Charge transfer with four strictly correlated electrons on 8 sites of a face-centred cubic lattice

A finite lattice model has four electrons, at most one per site. With coordinates in units of 1/√2, the sites are A (1,2,0), B (0,3,0), C (0,0,1), D (1,1,1), E (0,2,1), F (1,3,1), G (1,2,2), H (2,3,2). The Coulomb pair energy 120/r is rounded to w = 120, 85, 69, 60, 54, 45 at squared distances r² = 1, 2, 3, 4, 5, 7. For 0 ≤ x ≤ 0.9 the mean occupations are ρ = A 0.5, B 0.7, C x, D 0.3, E 0.5, F 0.9 − x, G 0.5, H 0.6. A plan is a mixture of configurations (lists of occupied sites) with these means, and V(x) is the least mean repulsion of any plan.

The pair energies are
    B  C   D   E   F   G   H
A 120 69 120 120 120  85  69
B     54  69 120 120  69  60
C        120  85  54  69  45
D            120  85 120  69
E                120 120  69
F                    120 120
G                        120

Lower bounds. For a potential u on the sites, let c be the least of repulsion minus summed u over the 70 configurations. Averaging over a plan gives V(x) ≥ c + Σ u_i ρ_i(x), a line of slope u_C − u_F. Each u below is optimal at the stated x, and a configuration that attains c is in brackets.
1. At x = 0, u = (148, 139, 0, 97, 183, 199, 148, 88) has c = 558 − 558 = 0 (ABEH) and Σuρ = 597.8 − 199x, so V ≥ 597.8 − 199x.
2. At x = 0.9, u = (49, 25, 10, 84, 100, 69, 84, 0) has c = 466 − 168 = 298 (ABCG) and Σuρ = 221.3 − 59x, so V ≥ 519.3 − 59x.
3. Lines 1 and 2 cross at x ≈ 0.56, where u = (132, 101, 0, 81, 141, 152, 106, 57) has c = 466 − 339 = 127 (ABCG) and Σuρ = 455.5 − 152x, so V ≥ 582.5 − 152x.
4. Lines 1 and 3 cross at x ≈ 0.33, where u = (148, 117, 0, 97, 161, 177, 126, 66) has c = 558 − 492 = 66 (ABEH) and Σuρ = 527.4 − 177x, so V ≥ 593.4 − 177x.
5. Lines 2 and 3 cross at x ≈ 0.68, where u = (106, 75, 0, 81, 115, 126, 106, 57) has c = 466 − 287 = 179 (ABCG) and Σuρ = 387.9 − 126x, so V ≥ 566.9 − 126x.
6. Lines 3 and 4 cross at x ≈ 0.44, where u = (132, 101, 0, 81, 145, 161, 110, 66) has c = 558 − 444 = 114 (ABEH) and Σuρ = 473 − 161x, so V ≥ 587 − 161x.
7. Lines 2 and 5 cross at x ≈ 0.71, where u = (49, 18, 3, 84, 93, 69, 84, 0) has c = 466 − 154 = 312 (ABCG) and Σuρ = 212.9 − 66x, so V ≥ 524.9 − 66x.

Upper bounds. At both ends, and wherever the highest line changes, a plan attains it:
x = 0: 0.3 AEFH + 0.3 BDFG + 0.2 BEFH + 0.1 ABFG + 0.1 ABGH costs 0.3·618 + 0.3·583 + 0.2·609 + 0.1·634 + 0.1·523 = 597.8.
Lines 1 and 4, x = 4.4/22 = 0.2: 0.3 AEFH + 0.2 BCFG + 0.2 BDEH + 0.1 ABFG + 0.1 ABGH + 0.1 BDFG costs 0.3·618 + 0.2·486 + 0.2·507 + 0.1·634 + 0.1·523 + 0.1·583 = 558.
Lines 4 and 6, x = 6.4/16 = 0.4: 0.3 BDEH + 0.2 ACFG + 0.2 BCFG + 0.1 ABEH + 0.1 ABGH + 0.1 AEFH costs 0.3·507 + 0.2·517 + 0.2·486 + 0.1·558 + 0.1·523 + 0.1·618 = 522.6.
Lines 6 and 3, x = 4.5/9 = 0.5: 0.3 BDEH + 0.2 ACFG + 0.2 BCFG + 0.1 ABEH + 0.1 ABGH + 0.1 ACEH costs 0.3·507 + 0.2·517 + 0.2·486 + 0.1·558 + 0.1·523 + 0.1·457 = 506.5.
Lines 3 and 5, x = 15.6/26 = 0.6: 0.3 BDEH + 0.2 ACEH + 0.2 BCFG + 0.1 ABCG + 0.1 ABGH + 0.1 ACFG costs 0.3·507 + 0.2·457 + 0.2·486 + 0.1·466 + 0.1·523 + 0.1·517 = 491.3.
Lines 5 and 7, x = 42/60 = 0.7: 0.3 BDEH + 0.2 ABCG + 0.2 ACEH + 0.1 ACFG + 0.1 BCFG + 0.1 BCGH costs 0.3·507 + 0.2·466 + 0.2·457 + 0.1·517 + 0.1·486 + 0.1·417 = 478.7.
Lines 7 and 2, x = 5.6/7 = 0.8: 0.3 ACEH + 0.2 ABCG + 0.2 BDEH + 0.1 BCDG + 0.1 BCFG + 0.1 BCGH costs 0.3·457 + 0.2·466 + 0.2·507 + 0.1·501 + 0.1·486 + 0.1·417 = 472.1.
x = 0.9: 0.3 ACEH + 0.2 ABCG + 0.2 BCDG + 0.1 BCEH + 0.1 BCGH + 0.1 BDEH costs 0.3·457 + 0.2·466 + 0.2·501 + 0.1·433 + 0.1·417 + 0.1·507 = 466.2.
Mixing neighbouring plans attains it in between, so V is exact throughout. Its greatest sag below its end-to-end chord is 18.77, and relative to that the largest gap was 59% with 2 lines, 15% with 3, 11% with 4 and 3.3% with 5 or 6.

At a kink two potentials are optimal, so their difference stops a combination of counts n from fluctuating:
x | slope | in every optimal plan
0.2 | −199 → −177 | n(ACD) = 1
0.4 | −177 → −161 | n(CH) = 1
0.5 | −161 → −152 | 9n(FH) + 4n(EG) = 13
0.6 | −152 → −126 | n(CDGH) = 2
0.7 | −126 → −66 | 12n(CD) + 7n(EG) = 19
0.8 | −66 → −59 | n(BCE) = 2
For any bias b between −126 and −66, V(x) − bx is least at x = 0.7.